When does the well r e^(−r) + 12e^(−4r) first bind in the s wave? Pointwise and averaged bounds

Take H = −∇² − g v(r) (ħ = 1, mass ½) in the continuum in three dimensions, with v(r) = r e^(−r) + 12e^(−4r). Bound states with ℓ = 0 appear at g = g₁, g₂, …. Write the radial function at zero energy as f/r, and bound g₁ by iterating from f₀ = 1. Compare the start 1 − e^(−r), and the case of v multiplied by e^(−r).

Bounds are rounded outwards (lower ones down, upper ones up), and Temple's parameter ρ is rounded down. Errors and gaps come from the printed numbers.

Let h = Gf be the bounded solution of −h″ = v f with h(0) = 0. G has a positive kernel and eigenvalues 1/gⱼ, so g₁ lies between the extremes of f/Gf for any positive f (Collatz–Wielandt). Put fₙ₊₁ = Gfₙ.

v f₀ = r e^(−r) + 12e^(−4r)
f₁ = 11/4 − (2 + r)e^(−r) − 3e^(−4r)/4
f₀/f₁ has its minimum 1/(11/4) = 4/11 ≈ 0.36364 at r = ∞, and diverges at r = 0.
v f₁ = 11r e^(−r)/4 − (2r + r²)e^(−2r) + 33e^(−4r) − (24 + 51r/4)e^(−5r) − 9e^(−8r)
f₂ = 43063/8000 − (11/2 + 11r/4)e^(−r) + (7/8 + r + r²/4)e^(−2r) − 33e^(−4r)/16 + (291/250 + 51r/100)e^(−5r) + 9e^(−8r)/64
f₁/f₂ has its minimum (11/4)/(43063/8000) = 22000/43063 ≈ 0.51088 at r = ∞, and has its maximum, from the slopes, 4/(763/200) = 800/763 ≈ 1.0485 at r = 0. Then f₃ and f₄ are found in the same way, but not written out.

G is symmetric, so aᵢ₊ⱼ = ∫₀^∞ v fᵢ fⱼ dr depends only on i + j, and each aₖ/aₖ₊₁ is a Rayleigh quotient above g₁.
a₀ = 1 + 3 = 4
a₁ = 11/4 − 1/2 − 1/4 + 33/4 − 24/5 − 51/100 − 9/8 = 763/200 = 3.815, a₀/a₁ = 800/763 ≈ 1.048493
a₂ = 63511/10800 ≈ 5.880648, a₁/a₂ = 5886/9073 ≈ 0.6487380
a₃ ≈ 9.8718689, a₂/a₃ ≈ 0.5956976
a₄ ≈ 16.898667, a₃/a₄ ≈ 0.5841803

Temple's inequality needs a number ρ ≤ g₂. Here Tr G = ∫ r v dr = 11/4 = 2.75, so g₁ ≤ a₁/a₂ ≤ 0.6488 gives g₂ ≥ 1/(11/4 − 1/0.6488) ≥ 0.827. Likewise Tr G² = 12813/4000 = 3.20325 gives g₂ ≥ 1.09. With ρ = 1.09, g₁ ≥ (ρaₖ₊₁ − aₖ)/(ρaₖ₊₂ − aₖ₊₁) if the numerator is positive, and k = 0 gives about 0.158350/2.59491. The row for fₙ gives the extremes of fₙ₋₁/fₙ, and then Temple's lower and Rayleigh's upper bound from the unrounded moments up to a₂ₙ, each pair with its relative gap.

iterate | least ratio | greatest | gap/g₁ | Temple | Rayleigh | gap/g₁
f₁ | 0.363 | none | open | 0.061 | 0.649 | 101%
f₂ | 0.510 | 1.049 | 93% | 0.5708 | 0.5842 | 2.3%
f₃ | 0.560 | 0.649 | 15% | 0.57997 | 0.58075 | 0.13%
f₄ | 0.5751 | 0.596 | 3.6% | 0.580490 | 0.580539 | 0.0084%

A validated node count gives 0.5805246 < g₁ < 0.5805247, and g₂ ≈ 2.313. Measured from the middle of that interval, the last step divided the least ratio's error by 3.8 and Rayleigh's by 16. Knowing g₂ ≥ 2.31 would raise Temple's bound at f₂ to 0.58028, and cut its error from 1.7% to 0.042%.

Starting instead from f₀ = 1 − e^(−r):
v f₀ = r e^(−r) − r e^(−2r) + 12e^(−4r) − 12e^(−5r)
f₁ = 101/50 − (2 + r)e^(−r) + (1/4 + r/4)e^(−2r) − 3e^(−4r)/4 + 12e^(−5r)/25
f₀/f₁ has its minimum 1/(101/50) = 50/101 ≈ 0.49505 at r = ∞, and has its maximum, from the slopes, 1/(27/20) = 20/27 ≈ 0.74074 at r = 0.
v f₁ = 101r e^(−r)/50 − (2r + r²)e^(−2r) + (r/4 + r²/4)e^(−3r) + 606e^(−4r)/25 − (24 + 51r/4)e^(−5r) + (3 + 87r/25)e^(−6r) − 9e^(−8r) + 144e^(−9r)/25
f₂ = 777401/216000 − (101/25 + 101r/50)e^(−r) + (7/8 + r + r²/4)e^(−2r) − (1/27 + 7r/108 + r²/36)e^(−3r) − 303e^(−4r)/200 + (291/250 + 51r/100)e^(−5r) − (26/225 + 29r/300)e^(−6r) + 9e^(−8r)/64 − 16e^(−9r)/225
f₁/f₂ has its minimum (101/50)/(777401/216000) = 436320/777401 ≈ 0.56125 at r = ∞, and has its maximum, from the slopes, (27/20)/(11761/5400) = 7290/11761 ≈ 0.61985 at r = 0.
a₀ = 1 − 1/2 + 1/9 + 3 − 24/5 + 2 = 73/90 ≈ 0.8111111
a₁ = 29135563/21168000 ≈ 1.376397, a₀/a₁ = 17169600/29135563 ≈ 0.5893004
a₂ ≈ 2.3620847, a₁/a₂ ≈ 0.5827042
So a₁/a₂ gives g₁ ≤ 0.5828, an error of 0.39% instead of 12%, and f₁/f₂ lies between 0.561 and 0.620, a gap of 10% instead of 93%.

For v multiplied by e^(−r), from f₀ = 1:
v f₀ = r e^(−2r) + 12e^(−5r)
f₁ = 73/100 − (1/4 + r/4)e^(−2r) − 12e^(−5r)/25
f₀/f₁ has its minimum 1/(73/100) = 100/73 ≈ 1.3699 at r = ∞, and diverges at r = 0.
v f₁ = 73r e^(−2r)/100 − (r/4 + r²/4)e^(−4r) + 219e^(−5r)/25 − (3 + 87r/25)e^(−7r) − 144e^(−10r)/25
f₂ = 41721103/109760000 − (73/400 + 73r/400)e^(−2r) + (7/512 + r/32 + r²/64)e^(−4r) − 219e^(−5r)/625 + (699/8575 + 87r/1225)e^(−7r) + 36e^(−10r)/625
f₁/f₂ has its minimum (73/100)/(41721103/109760000) = 80124800/41721103 ≈ 1.9205 at r = ∞, and has its maximum, from the slopes, (53/20)/(655009/784000) = 2077600/655009 ≈ 3.1719 at r = 0.
a₀ = 1/4 + 12/5 = 53/20 = 2.65
a₁ = 73/400 − 1/64 − 1/128 + 219/125 − 3/7 − 87/1225 − 72/125 = 655009/784000 ≈ 0.8354707, a₀/a₁ = 2077600/655009 ≈ 3.171865
a₂ ≈ 0.36423590, a₁/a₂ ≈ 2.293763
a₃ ≈ 0.16562007, a₂/a₃ ≈ 2.199226
a₄ ≈ 0.075944010, a₃/a₄ ≈ 2.180818
Tr G = 73/100 = 0.73 and g₁ ≤ a₁/a₂ ≤ 2.294 allow ρ = 3.4. Temple's quotient at f₂ is about 0.198872/0.0925896, so the moments give 2.147 ≤ g₁ ≤ 2.1809, while f₁/f₂ lies between 1.92 and 3.18. These gaps are 1.6% and 58% of the node count's g₁ ≈ 2.175.